A Peierls distortion of the extended Hubbard model on the chain at n = 1

Spin-½ electrons move on an infinite one-dimensional lattice with sites A and B in each cell. Each cell's bonds, with the far end's cell offset in brackets, are A–B, B–A(1). Each site has two bonds.

  H = Σ_bonds [−t T_ij + V q_i q_j] + Σ_sites (U/2) q_i²,

with T_ij = Σ_σ (c†_iσ c_jσ + h.c.) and q_i = n_i − 1. Here t = 1, V = 1 and U = 2. There is n = 1 electron per site, and e is the ground-state energy per site. A static distortion multiplies t by 1 + u on A–B, and by 1 − u on B–A(1), at an elastic cost Ku² per site, with |u| ≤ 1. For which K does the minimum of Φ = e(u) + Ku² provably lie at u ≠ 0, and where?

Bounds on e, Φ and |u| are rounded outwards (lower ones down, upper ones up), and the limits on K down. Gaps come from the printed numbers.

Lower bounds come from Anderson's argument. In a symmetry-averaged state equivalent terms have equal means, so one cell of H has the same mean as any cluster operator h with the same total coefficient for each type of term. That mean is at least the lowest level of h over all particle numbers. All sites are equivalent. At u ≠ 0 only the symmetries that keep the distortion count, so some types split. The coefficients are optimized on the sites A0 B0 A1 B1, and then on A0 B0 A1 B1 A2 B2 A3 B3, there with T_ij and S_i·S_j allowed on further pairs (S_i the spin at i), in 7 s a point. Sites are named by position, so B1 is site B of cell 1. Upper bounds are from matrix-product states of bond dimension up to 56. The gap between the two is given relative to the energy 1.0182 that the undistorted trial state gains over uncorrelated sites, filled at random so as to minimize just the on-site terms. These have energy 0.

At u = 0, with sites numbered from 1 as listed, the coefficients on four sites round to
  h = −(T_12 + T_34)/2 − T_23 + 0.31(q_1² + q_4²)/2 + 1.69(q_2² + q_3²)/2 + (q_1 q_2 + q_3 q_4)/2 + q_2 q_3.
With 0, 1, 2, … electrons the lowest levels are about 4.00, 0.57, −1.66, −2.12, −2.399, −2.12, −1.66, 0.57, 4.00. The proved minimum gives e ≥ −2.3995/2 ≥ −1.1998.

At u = 0.5, the coefficients on four sites round to
  h = −1.5(T_12 + T_34)/2 − 0.5 T_23 + 0.46(q_1² + q_4²)/2 + 1.54(q_2² + q_3²)/2 + (q_1 q_2 + q_3 q_4)/2 + q_2 q_3.
The levels are about 4.00, 0.98, −1.07, −2.04, −2.743, −2.04, −1.07, 0.98, 4.00. The proved minimum gives e ≥ −2.7431/2 ≥ −1.3716.

The table's other lower bounds, including all those on 8 sites, come from separate certificates that are not shown. Unless stated otherwise, what follows uses the better lower bound in each row.
u | lower bound, 4 sites | lower bound, 8 sites | upper bound | gap
0 | −1.1998 | −1.0608 | −1.0182 | 4.2%
0.1 | −1.2072 | −1.0756 | – | –
0.2 | −1.2292 | −1.1157 | −1.1020 | 1.3%
0.3 | −1.2648 | −1.1733 | −1.1665 | 0.67%
0.4 | −1.3127 | −1.2427 | −1.2394 | 0.32%
0.5 | −1.3716 | −1.3202 | −1.3187 | 0.15%
0.6 | −1.4400 | −1.4038 | −1.4030 | 0.079%
0.8 | −1.6009 | −1.5839 | −1.5836 | 0.029%
1 | −1.7873 | −1.7766 | – | –

The lattice distorts if some trial state has Φ below the lower bound at u = 0:
  u = 0.2: (−1.0608 + 1.1020)/0.2² proves it for K < 1.030
  u = 0.3: (−1.0608 + 1.1665)/0.3² proves it for K < 1.174
  u = 0.4: (−1.0608 + 1.2394)/0.4² proves it for K < 1.116
  u = 0.5: (−1.0608 + 1.3187)/0.5² proves it for K < 1.031
  u = 0.6: (−1.0608 + 1.4030)/0.6² proves it for K < 0.950
  u = 0.8: (−1.0608 + 1.5836)/0.8² proves it for K < 0.816
So u ≠ 0 for every K < 1.174. The bound from four sites would reach K < 0.599. If the trial energy at u = 0 were exact, the limit would be 2.095.

A symmetry reverses u, and e is concave in u since H is linear in it. So between grid points e lies above the chords of the lower bounds. At K = 0.94 the best trial state has Φ ≤ −1.2394 + 0.94 × 0.4² ≤ −1.0890.
range of u | slope of the chord | Φ is at least | verdict
0 to 0.1 | −0.148 | −1.0667 | excluded
0.1 to 0.2 | −0.401 | −1.0781 | excluded
0.2 to 0.3 | −0.576 | −1.0887 | excluded
0.3 to 0.4 | −0.694 | −1.0932 | possible
0.4 to 0.5 | −0.775 | −1.0925 | possible
0.5 to 0.6 | −0.836 | −1.0852 | excluded
0.6 to 0.8 | −0.9005 | −1.0654 | excluded
0.8 to 1 | −0.9635 | −0.9823 | excluded
Solving for the crossings, and rounding outwards, leaves 0.3 ≤ |u| ≤ 0.48.

At K = 0.65, u = 0.6 gives Φ ≤ −1.1690, which leaves 0.58 ≤ |u| ≤ 0.8. At K = 2, u = 0.2 gives Φ ≤ −1.0220, which leaves |u| ≤ 0.25. At K = 6, u = 0 gives Φ ≤ −1.0182, which leaves |u| ≤ 0.1.